An electron around a charged core in a spherical shell with a Neumann wall: local-energy bounds

In effective atomic units, H = −½∇² + 1/r acts in the 3D continuum region 1 < r < 2, with ψ = 0 at r = 1 and ∂ψ/∂r = 0 at r = 2. Bound E, the lowest level with ℓ = 1, from both sides. Levels are counted within that sector.

Bounds, including intermediate ones, are rounded outwards (lower ones down, upper ones up). Gaps and shortfalls come from the printed numbers.

Since 1/r ≥ 0.5, and the lowest level without it is at least 1.03, E ≥ 1.530.

Put r = 1 + x and write the radial function as f(x)/r. On 0 < x < 1,
  Hf = [−(1 + 2x + x²)f″ + (4 + 2x)f]/(2 + 4x + 2x²).
The boundary conditions are f(0) = 0 and f′(1) = ½f(1). If f > 0 inside, E lies between the extremes of the local energy e = Hf/f (Barta). For e to stay finite, f needs f″(0) = 0.

Degree 3 allows:
  f = x(5 − x²) = 5x − x³,
  f′ = 5 − 3x²,
  f″ = −6x,
  (2 + 4x + 2x²)·Hf = 26x + 22x² + 2x³ − 2x⁴,
  e = (13 + 11x + x² − x³)/(5 + 10x + 4x² − 2x³ − x⁴).
Expand both polynomials in x^j(1 − x)^(4 − j):
j | numerator | denominator | ratio
0 | 13 | 5 | 2.60
1 | 63 | 30 | 2.10
2 | 112 | 64 | 1.75
3 | 86 | 56 | 1.54
4 | 24 | 16 | 1.50
The denominators are positive, so f has no other zero and e is a weighted mean of the ratios. Rows 4 and 0 prove 1.50 ≤ E ≤ 2.60.

Degree 5 does better:
  f = x(7 + x² − 3x³ + x⁴) = 7x + x³ − 3x⁴ + x⁵,
  f′ = 7 + 3x² − 12x³ + 5x⁴,
  f″ = 6x − 36x² + 20x³,
  (2 + 4x + 2x²)·Hf = 22x + 38x² + 50x³ − 14x⁴ − 22x⁵ + 2x⁶,
  e = (11 + 19x + 25x² − 7x³ − 11x⁴ + x⁵)/(7 + 14x + 8x² − x³ − 4x⁴ − x⁵ + x⁶).
Expand both polynomials in x^j(1 − x)^(6 − j):
j | numerator | denominator | ratio
0 | 11 | 7 | 1.571
1 | 85 | 56 | 1.518
2 | 285 | 183 | 1.557
3 | 503 | 311 | 1.617
4 | 473 | 286 | 1.654
5 | 219 | 132 | 1.659
6 | 38 | 24 | 1.583
Rows 1 and 5, rounded outwards, prove 1.517 ≤ E ≤ 1.660. Subdivision sharpens that to 1.549 ≤ E ≤ 1.636, with e least near x = 0.12.

The next level in the sector is Δ ≈ 10.1 higher. Polynomials fitted to flatten e about a numerical solution's energy, checked exactly, give:
degree | lower | upper | gap/Δ | seconds
5 | 1.589 | 1.648 | 0.0058 | 0.009
7 | 1.6152 | 1.6187 | 3.5e-4 | 0.01
9 | 1.61681 | 1.61698 | 1.7e-5 | 0.01
11 | 1.6168914 | 1.6168981 | 6.6e-7 | 0.02

At E ≈ 1.617 the eigenfunction's series begins x + 0.128x³ − 0.5x⁴ + 0.405x⁵, and f/7 begins x + 0.143x³ − 0.429x⁴ + 0.143x⁵. The printed f of degree 5 has ⟨r⟩ ≈ 1.732, against 1.732 for the eigenfunction (both uncertified). Its bounds are 0.0086 Δ apart, while its mean energy is only 1.2e-6 Δ above E (from unrounded values). The comparison bound falls short of the best upper bound by 0.0086 Δ (potential's minimum).

The sector's lowest level of H + g/r is concave in g, with slope ⟨1/r⟩. Local-energy bounds put it above 2.2021 at g = 1, above 1.0305 at g = −1 and below 1.6169 at g = 0. The two chords give 0.5852 ≤ ⟨1/r⟩ ≤ 0.5864.